Order of two Bloch levels at k = (1/2, 1/2, 0) in a body-centred tetragonal lattice with space group I4₁22

A particle in the infinite continuum has H = −∇² + V, with

V = 0.3 C₁ + 0.2 C₂
C₁ = cos 2x + cos 2y
C₂ = cos(2x + y) cos z − cos(2x − y) sin z + cos(x + 2y) cos z + cos(x − 2y) sin z

The coordinates are the phases bᵢ·r of the conventional cell's reciprocal basis, so ∇² = ∂x² + ∂y² + 1.5∂z², with energies in units of ħ²b₁²/2m. Reciprocal vectors G = (h, j, l) have integer entries with h + j + l even, and |G|² = h² + j² + 1.5l².

At Bloch vector k = (1/2, 1/2, 0), sector A is odd under (x, y, z) → (−x, −y, z) and (−y, −x, −z). Sector B is even under (−x, −y, z) and (−y, −x, −z). Bound their lowest levels, E_A and E_B, and Δ = E_B − E_A.

Bounds are rounded outwards (lower ones down, upper ones up), and each term in a sum's upper bound is rounded up. Percentages, and bounds on Δ for this V, come from the printed numbers.

Term by term V ≥ −(0.3×2 + 0.2×4) = −1.4, and subdividing the cell proves V ≥ v = −0.837.

Sector A has symmetrized waves of kinetic energy 0.5, 2, 2.5, …, of which seven are needed.

function | kinetic energy t | mean square
f₁ = sin(x/2 + y/2) | 0.5 | 1/2
f₂ = sin(3x/2 − y/2) − sin(x/2 − 3y/2) | 2.5 | 1
f₃ = sin(3x/2 + y/2) cos z + sin(x/2 + 3y/2) cos z | 4 | 1/2
f₄ = sin(3x/2 − 3y/2) sin z | 6 | 1/4
f₅ = sin(5x/2 + y/2) + sin(x/2 + 5y/2) | 6.5 | 1
f₆ = sin(5x/2 − y/2) sin z + sin(x/2 − 5y/2) sin z | 8 | 1/2
f₇ = sin(5x/2 + 3y/2) cos z + sin(3x/2 + 5y/2) cos z | 10 | 1/2

C₁f₁ = −(1/2) f₂ + (1/2) f₅
C₂f₁ = −(1/2) f₃ + f₄ − (1/2) f₆ + (1/2) f₇
Vf₁ = −0.15 f₂ − 0.1 f₃ + 0.2 f₄ + 0.15 f₅ − 0.1 f₆ + 0.1 f₇

So f₁ has energy θ = 0.5, and squared couplings (after normalization) w₂ = 0.15²×2 = 0.045, w₃ = 0.1² = 0.01, w₄ = 0.2²/2 = 0.02, w₅ = 0.15²×2 = 0.045, w₆ = 0.1² = 0.01 and w₇ = 0.1² = 0.01. W = V − v is nonnegative with mean 0.837 in f₁, so Cauchy–Schwarz gives W ≥ |Wf₁⟩⟨Wf₁|/⟨f₁, Wf₁⟩ (Aronszajn). This rank-one term lifts the lowest level of −∇² + v from −0.337 to at least E, for any E between that and the next level, 1.163, at which Σ w/(t + v − E) ≤ 0.837²/(E + 0.337) − 0.837. At E = 0.447 the left side is 0.045/1.216 + 0.01/2.716 + 0.02/4.716 + 0.045/5.216 + 0.01/6.716 + 0.01/8.716 ≤ 0.0371 + 0.0037 + 0.0043 + 0.0087 + 0.0015 + 0.0012 = 0.0565 and the right is at least 0.0565, so E_A ≥ 0.447. V averages 0 in f₂, so f₁ + u f₂ has energy (0.5 − 0.6 u + 5 u²)/(1 + 2 u²), and u = 0.074 gives E_A ≤ 0.478.

Sector B starts at t = 0.5, 2, 2.5, …, of which six are needed.

function | t | mean square
g₁ = cos(x/2 + y/2) | 0.5 | 1/2
g₂ = cos(3x/2 − y/2) + cos(x/2 − 3y/2) | 2.5 | 1
g₃ = cos(3x/2 + y/2) cos z + cos(x/2 + 3y/2) cos z | 4 | 1/2
g₄ = cos(5x/2 + y/2) + cos(x/2 + 5y/2) | 6.5 | 1
g₅ = cos(5x/2 − y/2) sin z − cos(x/2 − 5y/2) sin z | 8 | 1/2
g₆ = cos(5x/2 + 3y/2) cos z + cos(3x/2 + 5y/2) cos z | 10 | 1/2

C₁g₁ = (1/2) g₂ + (1/2) g₄
C₂g₁ = (1/2) g₃ − (1/2) g₅ + (1/2) g₆
Vg₁ = 0.15 g₂ + 0.1 g₃ + 0.15 g₄ − 0.1 g₅ + 0.1 g₆

Here θ = 0.5, and w₂ = 0.15²×2 = 0.045, w₃ = 0.1² = 0.01, w₄ = 0.15²×2 = 0.045, w₅ = 0.1² = 0.01 and w₆ = 0.1² = 0.01. Now W has mean 0.837, and E = 0.45 lies between −0.337 and 1.163. The sum is 0.045/1.213 + 0.01/2.713 + 0.045/5.213 + 0.01/6.713 + 0.01/8.713 ≤ 0.0371 + 0.0037 + 0.0087 + 0.0015 + 0.0012 = 0.0522, against 0.837²/0.787 − 0.837 ≥ 0.0531, so E_B ≥ 0.45. V averages 0 in g₂, so g₁ + u g₂ has energy (0.5 + 0.6 u + 5 u²)/(1 + 2 u²), and u = −0.074 gives E_B ≤ 0.478.

So far −0.028 ≤ Δ ≤ 0.031, which leaves the order open. Now let P project on a sector's n functions of least kinetic energy, listed above or not. Ritz's upper bound ignores the rest. Schur's lower bound keeps the couplings to them, but lowers V to −0.837 among them. Aronszajn's lowers W = V + 0.837 ≥ 0 to WP(PWP)⁻¹PW, and also bounds the second level, which Temple's inequality needs.

sector | n | Ritz (upper) | Schur | Aronszajn | Temple | (upper − best lower)/splitting | time
A | 1 | 0.500 | 0.443 | 0.447 | 0.288 | 1053% | 4 ms
A | 3 | 0.478 | 0.457 | 0.458 | 0.410 | 397% | 4 ms
A | 7 | 0.471 | 0.459 | 0.459 | 0.424 | 238% | 5 ms
A | 16 | 0.460597 | 0.460521 | 0.460522 | 0.459929 | 1.5% | 6 ms
A | 37 | 0.4605308 | 0.4605254 | 0.4605254 | 0.4604586 | 0.11% | 9 ms
A | 85 | 0.46052566 | 0.46052564 | 0.46052564 | 0.46052554 | 0.00040% | 23 ms
B | 1 | 0.500 | 0.448 | 0.450 | 0.319 | 993% | 4 ms
B | 3 | 0.478 | 0.463 | 0.463 | 0.428 | 298% | 4 ms
B | 7 | 0.476 | 0.464 | 0.464 | 0.432 | 238% | 5 ms
B | 16 | 0.465603 | 0.465556 | 0.465556 | 0.465218 | 0.93% | 6 ms
B | 37 | 0.4655632 | 0.4655592 | 0.4655593 | 0.4655105 | 0.077% | 9 ms
B | 85 | 0.46555945 | 0.46555943 | 0.46555943 | 0.46555940 | 0.00040% | 23 ms

Hence 0.00503377 ≤ Δ ≤ 0.00503381, and A is lower. Among all the levels at this k (uncertified), E_A is band 1 and E_B is band 2.

First-order perturbation theory gives Δ = 0, missing the splitting. Second order gives 0.5 − 0.045/2 − 0.01/3.5 − 0.02/5.5 − 0.045/6 − 0.01/7.5 − 0.01/9.5 ≈ 0.46112 for A, which is provably too high, by about 12% of |Δ|. For B it gives 0.5 − 0.045/2 − 0.01/3.5 − 0.045/6 − 0.01/7.5 − 0.01/9.5 ≈ 0.46476, which is provably too low, by about 16% of |Δ|.

By Hellmann–Feynman, ⟨C⟩ is a level's slope in that term's amplitude. Every term has mean 0 in f₁ and g₁. The means in the converged states are uncertified, and the last column is proved.

term | mean in state A | in state B | Δ without the term
C₁ | −0.20 | −0.20 | [0.00362, 0.00363]
C₂ | −0.10 | −0.05 | [−0.000001, 0.000001]